N-representability conditions beyond T1 and T2: two empty orbitals and four lone pairs of nitrosomethane with its N–O bond stretched to 2.35 Å

Nitrosomethane (CH₃NO, SMILES CN=O), with its N–O bond stretched from 1.21 to 2.35 Å. Its heavy atoms lie in the xy plane. We keep 8 electrons in 6 localized RHF/6-31G* orbitals, and freeze the other 16. Filled in the mean field: 1 = s(O), 2 = p(N), 3 = p(O), 4 = pz(O). Empty: 5 = pz(N), 6 = p′(O).

H = Σ h_pq E_pq + ½ Σ (pq|rs)(E_pq E_rs − δ_qr E_ps), where E_pq = a_p†a_q + b_p†b_q, and a and b annihilate up and down electrons. Our bounds are for this finite model, defined by these rounded integrals, with h_pq = h_qp, (pq|rs) = (qp|rs) = (rs|pq) and all others zero. All energies are in millihartree.
h11 = −5225, h22 = −2527, h33 = −4561, h44 = −4557, h55 = −2362, h66 = −4509, h12 = −52, h13 = −5, h16 = 76, h26 = 399, h36 = 2, h45 = 88
(11|11) = 795, (11|22) = 244, (11|33) = 767, (11|44) = 766, (11|55) = 217, (11|66) = 749, (22|22) = 640, (22|33) = 240, (22|44) = 240, (22|55) = 607, (22|66) = 281, (33|33) = 796, (33|44) = 716, (33|55) = 214, (33|66) = 702, (44|44) = 794, (44|55) = 216, (44|66) = 701, (55|55) = 715, (55|66) = 253, (66|66) = 765
(12|12) = 5, (13|13) = 157, (14|14) = 157, (16|16) = 149, (23|23) = 1, (24|24) = 2, (25|25) = 33, (26|26) = 37, (34|34) = 40, (36|36) = 39, (45|45) = 2, (46|46) = 38, (56|56) = 3
(11|12) = 1, (11|16) = 3, (11|23) = −2, (11|26) = −92, (11|45) = −24, (22|13) = 3, (22|16) = −37, (22|26) = 83, (22|36) = −1, (22|45) = 11, (33|12) = 2, (33|13) = −1, (33|16) = −4, (33|23) = −2, (33|26) = −84, (33|45) = −22, (44|12) = 2, (44|16) = −4, (44|23) = −1, (44|26) = −84, (44|45) = −25, (55|12) = −2, (55|16) = −32, (55|23) = −1, (55|26) = 83, (55|45) = 15, (66|12) = 4, (66|16) = −9, (66|23) = −1, (66|26) = −86, (66|45) = −20
(12|13) = −1, (12|16) = −26, (12|26) = −2, (13|36) = −3, (14|15) = −7, (14|25) = 2, (14|46) = −3, (15|25) = −1, (16|23) = −1, (16|26) = −2, (16|45) = −2, (23|36) = −7, (24|25) = 1, (24|46) = −7, (24|56) = 1, (25|56) = 7, (26|45) = 6, (34|35) = −2, (46|56) = −2

We want a narrow window on the energy E of the lowest singlet. What should we reach for if even the three-index conditions T1 and T2 aren't enough? The variational 2-RDM (two-electron reduced density matrix) lower bound, or bootstrap, is a semidefinite program. Its unknowns are the one- and two-body moments (expectation values), and it minimizes ⟨H⟩ under conditions that the true state meets. The moments that it finds, the minimizer, need not be those of any state. They can be taken real, and averaged over spin rotations and the changes of orbitals' signs that leave H unchanged. We start with the sum rules ⟨N⟩ = 8, ⟨E_pq N⟩ = 8⟨E_pq⟩ and ⟨S²⟩ = 0, and with ⟨O†O⟩ ≥ 0 for every O that removes two electrons (the P condition), adds two (Q) or moves one (G). Once we have added the three-index conditions, we set a target for the gap. At each step we try several further conditions, and keep the cheapest that meets the target, or else the cheapest that gains at least half as much as the best.

For orbital 1, say, n1 = E11, m1 = 2 − n1, q1 = n1 − 1, S1 is its spin, and s1 projects on single occupation. A configuration lists the number of electrons in each orbital. The upper bound comes from a trial state, here the lowest singlet eigenvector, at −19711.204. Its main configurations, with their weights rounded down, are 212111 85.9%, 222110 12.1%, 212201 0.67%, 222200 0.49%, 202112 0.37%, 122111 0.11%. Numbers are computed in floating point unless they are called proved. Proved bounds are rounded outwards. Unproved energies and gains can be off by 1 in their last digit, as we round them so that they add up. Working uses the printed numbers, an expectation value given without working uses the unrounded moments, and a 0 may be a small number rounded.

P, Q and G give −19716.589, which leaves a gap of 5.385. We show a few of the moments, rounded, in units of 10⁻⁴. We mostly pick ones that differ a lot from the trial state's, or that a test below depends on.
moment | meaning | trial state | minimizer
m3 | holes in p(O) | 6 | 2254
s2 | p(N) singly occupied | 8671 | 8685
S2·S6 | spin correlation of p(N) and p′(O) | −4730 | −5907
S3·S5 | spin correlation of p(O) and pz(N) | −2 | −1578
E62 | an electron from p(N) to p′(O) | −3435 | −3906
E62q5 | an electron from p(N) to p′(O), times excess electrons in pz(N) | 70 | −437
E42E65 | electrons from p(N) to pz(O) and from pz(N) to p′(O) | −25 | −958
Against the trial state, the minimizer changes the terms of H that move no electrons by +18.05. Among the others, it saves most on moving an electron from p(N) to p′(O) (−23.00).

Erdahl's T1 condition is ⟨O†O + OO†⟩ ≥ 0 for any sum O of products of three annihilators. The three-body terms cancel. T2 is like T1, but for products of a creator followed by two annihilators. The negative eigenvalues of the whole T1 matrix, over spin orbitals, add up to −2808 in those units, with most weight on products of the orbitals 256 (29%), 245 (13%), 556 (9%) and 255 (7%). Those of T2 add up to −16741, led by 2†25 (7%), 6†26 (6%), 2†26 (6%) and 5†26 (6%).

To find the numbered tests, we scan thousands of simple inequalities at the minimizer, and pick a few that it breaks, favouring short ones with a large estimated gain. For contrast, we sometimes add one that it meets.

(1) This tests the amplitude for moving an electron from p(N) to p′(O) with the T2 operators u = E25a5, v = E65a5 and w = E25a4, writing (u,v) for ⟨u†v + vu†⟩.
(u,u) = ⟨½ − ½ s5 − ½ q2q5⟩ = 5000 − ½(9741) − ½(24) = 117.5
(v,v) = ⟨½ − ½ s5 − ½ q5q6⟩ = 5000 − ½(9741) − ½(−32) = 145.5
(w,w) = ⟨½ − ½ q2q4 − ½ q2q5 + ½ q4q5 − 2 S2·S5⟩ = 5000 − ½(349) − ½(24) + ½(−350) − 2(2088) = 462.5
(u,v) = ⟨−½ E62q5⟩ = −½(−437) = 218.5
(u,w) = ⟨−½ E54 + ½ E54n5 − ½ E54q2 − ½ E24E52⟩ = −½(1261) + ½(−420) − ½(640) − ½(−1603) = −359
(v,w) = ⟨−½ E42E65 − ½ E62E45⟩ = −½(−958) − ½(667) = 145.5
For O = 2u − 2v + w, (O,O) = 4(117.5) + 4(145.5) + 462.5 − 8(218.5) + 4(−359) − 4(145.5) = −2251.5, which is impossible. The trial state gives 72.

(2) W = 3 S2·S6 − 5 S2·S5 vanishes unless p(N) has an unpaired electron. If only orbital 6 has one too, W ≥ −9/4, and if only 5 has, W ≥ −5/4. If both have, W is −½ in the quartet and −3 or 4 in the doublets. So W ≥ −3 s2.
⟨3 s2 + 3 S2·S6 − 5 S2·S5⟩ = 3(8685) + 3(−5907) − 5(2088) = −2106, which is impossible. The trial state gives 1191.

T2′ extends T2 by letting each of its two squares add its own single annihilators, on any of the same orbitals, to O.
Adding all of T1, which costs 2695, leaves 2.137. Adding all of T2′ as well, which costs 30201, leaves 1.263.

Step 1. Together they give −19712.467, which leaves a gap of 1.263. We set a target of 0.1. The unit is now 10⁻⁵.
moment | meaning | trial state | minimizer
q4 | excess electrons in pz(O) | 1133 | 7340
s4 | pz(O) singly occupied | 98731 | 92639
S3·S5 | spin correlation of p(O) and pz(N) | −22 | −2607
E62 | an electron from p(N) to p′(O) | −34349 | −35214
E62E54 | electrons from p(N) to p′(O) and from pz(O) to pz(N) | −12765 | −28488
Against the trial state, the minimizer changes the terms of H that move no electrons by +0.34. Among the others, it saves most on moving two electrons from p(N) and pz(O) to pz(N) and p′(O) (−1.89).

(3) An orbital that is empty or doubly occupied acts as a spin ½ (Anderson's pseudospin), which adding a pair flips. W = ¼[(n1 − 1)(n4 − 1) + (E14² + E41²)] is a product of the pseudospins of s(O) and pz(O). It is ¼ or −¾ if neither is singly occupied, and otherwise 0. So W ≤ ¼(1 − s4).
⟨¼(1 − s4) − W⟩ = ⟨¼ − ¼ q4 − ¼ s4 + ¼ m1q4 − ½ E41²⟩ = 25000 − ¼(7340) − ¼(92639) + ¼(14) − ½(6) = 5.75, so it holds. The trial state gives 29.1.

We can ask that a few orbitals have a positive reduced density matrix, with only the electron numbers and spins that the other orbitals can complete. Its higher moments are new unknowns, shared with any other condition on those orbitals.
A condition's cost is its number of Lagrange multipliers: one for an equation or inequality, and r(r + 1)/2 for each spin block with r rows, which makes 2034 for P, Q and G. Its least eigenvalue is that of its matrix at the current minimizer, in the moments' units, with a row for each distinct product of operators. Its gain is the rise in the bound when we add it and solve again. A density matrix has a row for each allowed state. Higher moments are chosen to make the least eigenvalue as large as possible, even where kept conditions share them.
To search for good orbitals for a type and size of condition, we find its least eigenvalue on up to 20 sets, and try those where it is lowest. Other candidates may just take the orbitals of a numbered test.
condition | cost | least eigenvalue | gain
density matrix of {2,4,6} | 91 | −71 | 0.264
density matrix of {1,2,4,6} | 507 | −36 | 0.276
density matrix of {2,3,4,6} | 507 | −39 | 0.949
density matrix of {2,4,5,6} | 507 | −41 | 1.022
density matrices of all triples | 1820 | −71 | 0.893
We keep the density matrix of {2,4,5,6}, and the gap falls to 0.241.

Step 2.
moment | meaning | trial state | minimizer
m3 | holes in p(O) | 60 | 11882
q4 | excess electrons in pz(O) | 1133 | 12900
S3·S5 | spin correlation of p(O) and pz(N) | −22 | −6913
E21 | an electron from s(O) to p(N) | 3118 | 3284
E62 | an electron from p(N) to p′(O) | −34349 | −34470

The Brillouin conditions are ⟨[H, E_pq]⟩ = 0, which holds in any eigenstate.
condition | cost | least eigenvalue | gain
Brillouin conditions | 15 | – | 0.005
density matrix of {2,3,6} | 91 | −4.9 | 0.018
density matrix of {1,2,3,6} | 507 | −2.9 | 0.046
density matrix of {2,3,4,6} | 507 | −4.1 | 0.192
density matrix of {2,3,5,6} | 507 | −4.0 | 0.103
We keep the density matrix of {2,3,4,6}, and the gap falls to 0.049.

These two additions cost 1014, and meet the target. Leaving out each addition in turn would lose 0.265 and 0.192. With our additions but without T2′, the gap would be 0.225.

For the conditions that we kept, the Lagrange multipliers write H as a constant plus terms with nonnegative expectation values (a sum-of-squares certificate, too long to print). Rounding them and the trial state, checking in exact arithmetic and rounding the result outwards proves −19711.253 ≤ E ≤ −19711.203.
Evaluating the certificate in the trial state shows where the remaining gap is, rounded so as to add up: 0.006 in Q, 0.001 in G, 0.001 in all of T1, 0.026 in all of T2′, 0.007 in the density matrix of {2,4,5,6} and 0.008 in the density matrix of {2,3,4,6}. The other condition has under 0.001.